A spin glass with unequal bonds on the triangular lattice, repeating every 12 sites

The infinite triangular lattice consists of the integer points (x, y), with metric R² = x² + xy + y². Spins σ = ±1 have H = −Σ J σσ′, with bonds on the pairs at R² = 1. The couplings have periods (4,0) and (0,3). Counting x from 0 along each row, the rows y = 0 to 2 of a cell are abcd, efgh, ijkl. Two letters name a bond, which may cross into the next cell. Unless listed, J = 1.

Sample 1: J = −1 on aj, cf, cl, dg, dl, ei, fg, gk, hk, il; J = −2 on ad, eh; J = 2 on ae, bj, cd, di; J = −3 on fi, fj; J = 3 on ab, bc, bf, ck, ef, gh, ij.
Sample 2: J = −1 on ab, cf, dl, ef, ij; J = −2 on be, fi, kl; J = 2 on bk, ck, eh, gh, hl; J = −3 on hk; J = 3 on ad, aj, bc, cl, el, jk.
Sample 3: J = −1 on aj, be, fi, gh, kl; J = 2 on ab, bk, cf, cg, dh, hl, jk; J = −3 on bf; J = 3 on ah, bc, di, fg.
Sample 4: J = −1 on ad, aj, be, bf, di, gj, hk, kl; J = −2 on bc, fi, hl; J = 2 on ab, ae; J = −3 on ah, dg, ei, fg, jk; J = 3 on bk, ck, ef.

Bound each sample's ground-state energy per cell, E₀, over all configurations of the infinite lattice.

Per cell, E = −S + 2W, where S is the sum of the strengths |J|, and W is that sum over the broken (positive) terms. A loop with a negative product of J is frustrated: it must break a bond. If such loops are weighted so that those through each term add to at most its strength, their total weight is at most W. Those tried here repeat no letter, and loops must close in the infinite lattice.

Sample 1 has S = 60. Its shortest candidates have 3 terms (abj, adh, adi, aeh, aij, bcf, cdg, ckl, dgh, ehl, gjk, hkl), and the best weights give W ≥ 8. Breaking ah, ai, aj, cf, dg, el, gj, kl in every cell would pay for these, but gives bcgf no break. Allowing up to 4, 5 terms (30, 68 candidates) gives 9, 10.
The certificate puts weight 1 on aeh, abj, adi, bcf, ckl, dgh, ehl, gjk, bcgf, abjid. So E₀ ≥ −60 + 2·10 = −40.
Setting σ = +1 only on i, j, k, and reversing all spins with each step of (0,3), breaks ad, aj, cf, dg, eh, fg, gj, kl, so W = 10 and E₀ = −40. The shortest loops proved 80% of W. A ground state can break terms with spare strength only at zero density, and here these are ab, ae, bc, be, bf, bk, cd, ck, dl, ef, ei, fi, fj, gh, hk, ij, il.

Sample 2 has S = 58. Its shortest candidates have 3 terms (abj, aij, bcf, cdl, cfg, ckl, dil, ghk), and the best weights give W ≥ 7. Breaking ab, ai, cf, ck, dl, gk in every cell would pay for these, but gives aebj no break. Allowing up to 4 terms (24 candidates) gives 10.
The certificate puts weight 1 on aij, ckl, cfg, dil, ghk, aebj, abkj, bclk, ckhl, ghkj. So E₀ ≥ −58 + 2·10 = −38.
Setting σ = +1 only on a, e, i, and reversing all spins with each step of (4,0), breaks aj, cf, dl, hk, kl, so W = 10 and E₀ = −38. The shortest loops proved 70% of W. Strength is spare on ad, ah, bc, be, bf, cd, dg, dh, ef, eh, ei, el, fi, fj, hl, jk.

Sample 3 has S = 53. Its shortest candidates have 3 terms (abe, abj, aij, bcf, ckl, dgh, efi, fij, ghk, hkl), and the best weights give W ≥ 7. Breaking ae, aj, cf, fi, gh, kl in every cell would pay for these, but gives abeh no break. Allowing up to 4 terms (26 candidates) gives 8.
The certificate puts weight 2 on bcf; 1 on abj, abe, ckl, fij, ghk, bcgf. So E₀ ≥ −53 + 2·8 = −37.
Setting σ = +1 on the whole cell breaks aj, be, bf, fi, gh, kl, so W = 8 and E₀ = −37. The shortest loops proved 88% of W. Strength is spare on ad, ah, ai, bk, cd, cg, dg, dh, di, dl, ef, eh, ei, el, fg, gj, hl, il, jk.

Sample 4 has S = 57. Its shortest candidates have 3 terms (abe, abj, aeh, aij, bck, bjk, cdg, cfg, ckl, dgh, dil, ehl, eil, fij, ghk, hkl), and the best weights give W ≥ 10. Breaking bc, be, bj, cg, eh, gh, ij, il, kl in every cell would pay for these, but gives abfe no break. Allowing up to 4 terms (32 candidates) gives 11.
The certificate puts weight 2 on bck; 1 on aeh, abj, abe, cdg, dgh, eil, fij, hkl, bfck. So E₀ ≥ −57 + 2·11 = −35.
Setting σ = +1 only on g, i, k, l, and reversing all spins with each step of (4,0) or (0,3), breaks bc, be, bf, bj, cg, eh, gh, ij, il, kl, so W = 11 and E₀ = −35. The shortest loops proved 91% of W. Strength is spare on ad, ah, ai, cl, dg, di, dl, ef, ei, fg, fi, gj, gk, hl, jk.

All this took 0.4 s, with the cell's loops already listed.